Temple and Schur bounds for Fe₃ as a sulfide-bridged linear trimer

Sites 1, 3 are Fe²⁺ (s = 2); site 2 is Fe³⁺ (s = 5/2). H = Σ J Sᵢ·Sⱼ over 3 bonds (model values, cm⁻¹):
J = 200 on 1–2
J = 150 on 2–3
J = 130 on 1–3
Bound E(S), the lowest energy of total spin S, and find the ground state's spin.

Bounds are rounded outwards (lower ones down, upper ones up), and the terms of Schur's sum are rounded up. Errors and differences come from the printed numbers.

With S(…) summing spins, H is H₀ = 200 S₁·S₂ + 150 S(1,2)·S₃ plus V = −20 S₁·S₃. If S(1,2) has spin a, H₀ has Kambe's levels ε = 25 a(a+1) + 75 S(S+1) − 1925. Also −20 S₁·S₃ ≥ −20×2×2 = −80.

By Weyl, a sector's nth level is at least its nth ε − 80; ρ is this bound for n = 2. Its first Kambe state has ⟨H⟩ = η ≥ E, where each bond of V adds J × projection factors × the dot product of the groups it joins. V's squared elements w to other states follow from 6j symbols, and only nonzero ones are listed. Temple gives E ≥ η − Σw/(ρ − η) if η < ρ. The Schur complement gives E ≥ L if L < ρ and Σ w/(ε − 80 − L) ≤ η − L.

S = 3/2, 4 multiplets: a = 1/2 at ε = −1625, 3/2 at −1550, 5/2 at −1425, 7/2 at −1250.
  η = −1625 − 20×(−4/3)×(−3/2) = −1665, and ρ = −1630.
  To a = 3/2 at −1550: w = 20²×7 = 2800
  Temple: E ≥ −1665 − 2800/35 ≥ −1745.0, worse than Weyl's −1705.
  Schur: L = −1703.3 works, as 2800/73.3 ≤ 38.2 ≤ 38.3.

S = 1/2, 2 multiplets: a = 3/2 at ε = −1775, 5/2 at −1650.
  η = −1775 − 20×(2/15)×(−9/2) = −1763, and ρ = −1730.
  To a = 5/2 at −1650: w = 20²×36/25 = 576
  Temple: E ≥ −1763 − 576/33 ≥ −1780.5.
  Schur: L = −1775.7 works, as 576/45.7 ≤ 12.61 ≤ 12.7.

Diagonalization certifies −1685.4851 ≤ E(3/2) ≤ −1685.4850. Errors from that upper end, relative to η − E ≈ −1665 + 1685.485 = 20.485, with Schur and Ritz keeping the lowest Kambe states exactly:
  Weyl: ≥ −1705 (95.3%)
  Temple: ≥ −1745.0 (291%)
  1 state: ≥ −1703.3 (87%), ≤ −1665 (100%)
  2 states: ≥ −1686.07 (2.9%), ≤ −1684.63 (4.2%)
  3 states: ≥ −1685.4873 (0.011%), ≤ −1685.4799 (0.025%)
Second-order perturbation theory, −1665 − 2800/75 ≈ −1702.3, is too low by 82% of η − E.

For other spins Weyl gives E(5/2) ≥ −1330 from a = 1/2, E(7/2) ≥ −730 from a = 3/2, E(9/2) ≥ 70 from a = 5/2, and no less for the rest. So S = 1/2 is lowest, by between −1685.4851 + 1763 = 77.5149 and −1685.485 + 1775.7 = 90.215 cm⁻¹.